The 3dπ level of BLi⁷⁺ at R = 5 bohr

An electron in ℝ³ has H = −½Δ − 5/r_A − 3/r_B in atomic units, with A and B fixed 5 apart. In ξ = (r_A+r_B)/5 and η = (r_B−r_A)/5, 3dπ has axial angular momentum m = 1, no node in ξ and one node in η. We enclose the 3dπ eigenvalue E.

Bounds are rounded outwards (lower ones down, upper ones up). Gaps and percentages come from the printed numbers, unless stated otherwise.

At R = 0 the level is the 3d state of charge 8, at −32/9. 2pπ and 3dπ never cross, so at large R they end at −25/8 (n = 2 on A) and −25/18 (n = 3 on A), 3dπ with parabolic numbers n₁ = 0, n₂ = 1. The multipole series −25/18 − 3/R − 27/(10R²) + 27/(25R³) estimates −2.088, without proof.

With E = −(2/25)p², 2r_Ar_B(H−E) splits into
X = −∂(ξ²−1)∂ + 1/(ξ²−1) + p²(ξ²−1) − 40ξ on ξ > 1 and Y = −∂(1−η²)∂ + 1/(1−η²) + p²(1−η²) − 10η on |η| < 1.
Let α be X's lowest eigenvalue, and β Y's second. Both grow with p, and they cancel at the p of 3dπ. So any p and λ with α ≥ λ ≥ −β prove E ≥ −(2/25)p², and the reverse inequalities prove the reverse.

For a lower bound take p = 5.25 and λ = −25.3, and put ν = 40/2p = 80/21 and x = 10.5(ξ−1). Expand in Laguerre functions, f = √x e^(−x/2) Σ cₖLₖ⁽¹⁾(x), whose squared norms go as the binomials C(k+1,1). X is the diagonal 21(k+1) − ν(ν−1) − 40, plus D†D with D = x d/dx + x/2 − 59/21, minus 5.25/(x+21). D†D is a sum of squares that link neighbouring k. The last term is −1/4 plus more squares, since f²x/(x+21) is the minimum of (f−d)² + xd²/21 over a second series d with coefficients dₖ. Dropping the squares that reach k ≥ 2 can only lower X + 25.3. It leaves a diagonal tail ≥ 37.3 and this form, exact in the proof and rounded here:
−4.653c₀² + 32.69c₁² + (2.310c₀ + 2c₁)² + 0.25(c₀ − d₀)² + 0.5(c₁ − d₁)² + 0.02381(d₀ − d₁)².
Gaussian elimination, here and below on the exact form, gives the pivots 0.274 (d₀), 0.703 (c₀), 0.521 (d₁), 6.59 (c₁). Each negative one counts an eigenvalue under λ, and with no negative pivot, α ≥ −25.3.

On series Σ (2l+1)uₗPₗ⁽¹⁾(η) of associated Legendre functions, Y − 25.3 has the form Σ C(l+1,2)[(2l+1)(l²+l−35.3)uₗ² + 10(l+2)(uₗ−uₗ₊₁)² + 27.5625(l+2)(l+3)(uₗ−uₗ₊₂)²/(2l+3)]. Dropping the squares that reach l ≥ 8 leaves a tail ≥ 36.7 and this symmetric 7×7 band matrix:
l | diagonal | to l+1 | to l+2 | pivot
1 | −3.75 | −30 | −66.15 | −3.75
2 | −53.25 | −120 | −236.3 | 187
3 | 58.8 | −300 | −551.3 | 329
4 | 811.6 | −600 | −1052 | 369
5 | 3108 | −1050 | −1781 | 2034
6 | 5611 | −1680 | – | 1151
7 | 12155 | – | – | 1770
With one negative pivot, β ≥ 25.3 and E ≥ −(2/25)(5.25)² ≥ −2.205.

For an upper bound keep every square, but set the coefficients with k ≥ 2 or l ≥ 8 to zero, which can only raise α and β. At p = 5.2, λ = −25.4 and ν = 50/13, X + 25.4 gives
−4.997c₀² + 31.61c₁² + (2.346c₀ + 2c₁)² + 2(1.346c₁)² + 0.25(c₀ − d₀)² + 0.5(c₁ − d₁)² + 0.02404(d₀ − d₁)² + 0.07212d₁²,
which is about −1.5 at (d₀, c₀, d₁, c₁) = (7, 8, −1, −1), so α < −25.4. Y − 25.4 gives Σ C(l+1,2)[(2l+1)(l²+l−35.4)uₗ² + 10(l+2)(uₗ−uₗ₊₁)² + 27.04(l+2)(l+3)(uₗ−uₗ₊₂)²/(2l+3)]:
l | diagonal | to l+1 | to l+2 | pivot
1 | −5.304 | −30 | −64.90 | −5.30
2 | −59.23 | −120 | −231.8 | 110
3 | 42.90 | −300 | −540.8 | 284
4 | 778.2 | −600 | −1032 | 124
5 | 3047 | −1050 | −1747 | 1744
6 | 8290 | −1680 | – | −4134
7 | 18607 | – | – | 21268
With 2 negative pivots, β < 25.4 and E < −2.163.

Keeping N Laguerre and L Legendre terms, and tuning p, gives these bounds on E. The spreads are the distances between the two bounds on α, and on β, at the true p.
N | L | α spread | β spread | lower | upper | gap/(−E) | time
0 | 0 | – | – | −10.4 | none | – | 5 ms
2 | 3 | 0.05 | 17 | −5.42 | −2.07 | 154% | 10 ms
2 | 5 | 0.05 | 4 | −2.45 | −2.15 | 14% | 7 ms
2 | 7 | 0.05 | 0.3 | −2.195 | −2.173 | 1.0% | 8 ms
3 | 9 | 2×10⁻⁵ | 0.003 | −2.17480 | −2.17459 | 0.0097% | 8 ms
3 | 11 | 2×10⁻⁵ | 2×10⁻⁵ | −2.1746106 | −2.1746081 | 0.00011% | 8 ms
4 | 13 | 2×10⁻⁸ | 5×10⁻⁸ | −2.1746084111 | −2.1746084064 | 2.2×10⁻⁷% | 8 ms
The first row, with no squares, solves 4p + 20/p − 400/p² = 44.25. With long cuts but one whole group of squares omitted, the bound is −6.67 without p²(1−η²) (207% too low), −3.93 without 10(1−η) (81% too low), −2.48 without D†D (14% too low) and −2.1764 without the differences of the dₖ (0.082% too low). The estimate −2.088 was 4.0% too high.

Uncertified, the eigenfunctions of X and Y for 3dπ have ⟨ξ⟩ = 1.243, ⟨ξ²⟩ = 1.572, ⟨η⟩ = −0.296 and ⟨η²⟩ = 0.413. So ⟨1/r_A⟩ = (2/5)(1.243 − 0.296)/(1.572 − 0.413) = 0.327, ⟨1/r_B⟩ = (2/5)(1.243 + 0.296)/(1.572 − 0.413) = 0.531. Their unrounded values give ⟨−½Δ⟩ = 1.05 and, by the virial theorem, dE/dR = 0.22.

Going through the united atom's n = 3 shell, cuts that reach a gap of 0.01% before rounding give:
level | ξ, η nodes | p | N | L | E
3sσ | 2, 0 | 4.8 | 4 | 9 | [−1.8314, −1.8312]
3pσ | 1, 1 | 5.0 | 4 | 10 | [−1.9830, −1.9828]
3pπ | 1, 0 | 4.9 | 4 | 9 | [−1.8891, −1.8890]
3dσ | 0, 2 | 6.9 | 3 | 12 | [−3.8071, −3.8068]
3dπ | 0, 1 | 5.2 | 3 | 9 | [−2.1748, −2.1745]
3dδ | 0, 0 | 5.0 | 3 | 8 | [−1.9689, −1.9687]
This proves 3dσ < 3dπ < 3pσ < 3dδ < 3pπ < 3sσ.